Ground-state phase diagram of the hard-core lattice gas on the checkerboard lattice

The infinite checkerboard lattice consists of the integer points (x, y) with x + y odd, with metric R² = x² + y². Only symmetries that also keep the grid of points with x and y both even count. Each site has an occupation n = 0 or 1, and H = Σ V nᵢnⱼ − Σ μ nᵢ, counting each pair once, with couplings labelled by symmetry class. No two particles may form a pair of class 1, 2 or 2′.

class | R² | example | pairs per site
1 | 2 | (1,0) to (0,1) | 2
2 | 4 | (−1,0) to (1,0) | 1
2′ | 4 | (0,1) to (2,1) | 1
3 | 8 | (−1,0) to (1,2) | 2
4 | 10 | (3,0) to (0,1) | 4

Bound the ground-state energy per site, E₀, for all real V₃, V₄ and μ.

With spatial averages θ = ⟨n⟩ and P = ⟨nᵢnⱼ⟩, the energy per site is E = −μθ + 2V₃P₃ + 4V₄P₄. An inequality that holds in every state of a small cluster can be averaged over all the cluster's symmetry images. That makes it a linear constraint on these moments in any configuration, periodic or not. Below, a, b, c, … are the values on a cluster's sites, in order, and brackets give the classes of their pairs.

On the right triangle a (−2,−1), b (1,0), c (0,1) [bc excluded; ac in class 3; ab in 4], the integer N = b+c−a has ⟨N⟩ = θ and ⟨N²⟩ = 3θ − 2P₃ − 2P₄, so N(N−1) ≥ 0 gives L₁ = θ − P₃ − P₄ ≥ 0.
On the triangle a (0,−1), b (3,0), c (0,1) [ac excluded; ab, bc in 4], (a−b+c)(a−b+c−1) ≥ 0 gives L₂ = θ − 2P₄ ≥ 0.
On a (0,−1), b (−1,0), c (1,0), d (0,1), e (2,1), f (1,2) [ab, ac, ad, bc, bd, cd, ce, cf, de, df, ef excluded; ae, bf in 3; af, be in 4], N = a+b+c+d+e+f has ⟨N⟩ = 6θ and ⟨N²⟩ = 6θ + 4P₃ + 4P₄, so (N−1)(N−2) ≥ 0 gives L₃ = 1 − 6θ + 2P₃ + 2P₄ ≥ 0.
On a (0,−1), b (2,−1), c (−1,0), d (1,0), e (0,1), f (2,1), g (1,2) [ab, ac, ad, ae, bd, bf, cd, ce, de, df, dg, ef, eg, fg excluded; af, be, cg in 3; ag, bc, bg, cf in 4], N = a+b+c+d+e+f+g has ⟨N⟩ = 7θ and ⟨N²⟩ = 7θ + 6P₃ + 8P₄, so (N−1)(N−2) ≥ 0 gives L₄ = 1 − 7θ + 3P₃ + 4P₄ ≥ 0.
On a (1,−2), b (0,−1), c (2,−1), d (−1,0), e (1,0), f (−2,1), g (0,1), k (2,1), l (−1,2), m (1,2), add these lines, whose means follow the arrows:
  −(b + c + d + e + g + k + l + m) → −8θ
  bk + cg + dm + el → 4P₃
  ak + bl + bm + cd + cm + dk + fm + kl → 8P₄
  cl − af → 0, in a further class 6, with R² = 18
Over 43 allowed states the least sum is −1, so L₅ = 1 − 8θ + 4P₃ + 8P₄ ≥ 0.

These, with the obvious P₃ ≥ 0 and P₄ ≥ 0, enclose a polytope with 6 vertices. As E is linear, its least value at a vertex bounds E₀ from below.

vertex | k with Lₖ = 0 | θ | P₃ | P₄ | E
I | 1, 2 | 0 | 0 | 0 | 0
II | 1, 3, 4, 5 | 1/4 | 1/4 | 0 | (2V₃ − μ)/4
III | 1, 2, 3 | 1/4 | 1/8 | 1/8 | (V₃ + 2V₄ − μ)/4
IV | 5 | 1/8 | 0 | 0 | −μ/8
V | 2, 3, 4 | 1/5 | 0 | 1/10 | (2V₄ − μ)/5
VI | 4, 5 | 1/6 | 0 | 1/24 | (V₄ − μ)/6

Periodic structures realize these:
I: the empty lattice.
II: particles only at (1,0), with periods (2,2), (2,−2) (4-site √2×√2 cell).
III: particles only where 3x + y ≡ 1 mod 8 (8-site cell).
IV: particles only at (1,0), with periods (4,0), (0,4) (8-site 2×2 cell).
V: particles only where 2x − y ≡ 0 mod 5 (10-site √5×√5 cell).
VI: particles only where 3x − y ≡ 1 mod 12 (12-site cell).

As all 6 are realized, the bound is always exact. A realized vertex is a ground state wherever no adjacent vertex (in brackets) is lower:
I: 2V₃ ≥ μ (II), V₃ + 2V₄ ≥ μ (III), μ ≤ 0 (IV), 2V₄ ≥ μ (V).
II: μ ≥ 2V₃ (I), 2V₄ ≥ V₃ (III), μ ≥ 4V₃ (IV), 8V₄ + μ ≥ 10V₃ (V), 2V₄ + μ ≥ 6V₃ (VI).
III: μ ≥ V₃ + 2V₄ (I), V₃ ≥ 2V₄ (II), μ ≥ 5V₃ + 2V₄ (V).
IV: μ ≥ 0 (I), 4V₃ ≥ μ (II), 4V₄ ≥ μ (VI).
V: μ ≥ 2V₄ (I), 10V₃ ≥ 8V₄ + μ (II), 5V₃ + 2V₄ ≥ μ (III), μ ≥ 7V₄ (VI).
VI: 6V₃ ≥ 2V₄ + μ (II), μ ≥ 4V₄ (IV), 7V₄ ≥ μ (V).

The last table starts from the box in which each moment has its own range, and admits the Lₖ by cluster size. It counts the region's vertices and those that a structure realizes. The searches whose results were kept took 0.1 s, with candidate clusters and inequalities already listed.

inequalities | vertices | realized | relative volume
none | 8 | 1 | 922
up to 3 sites | 5 | 1 | 115
up to 6 sites | 5 | 4 | 1.12
up to 7 sites | 5 | 4 | 1.03
up to 10 sites | 6 | 6 | 1.00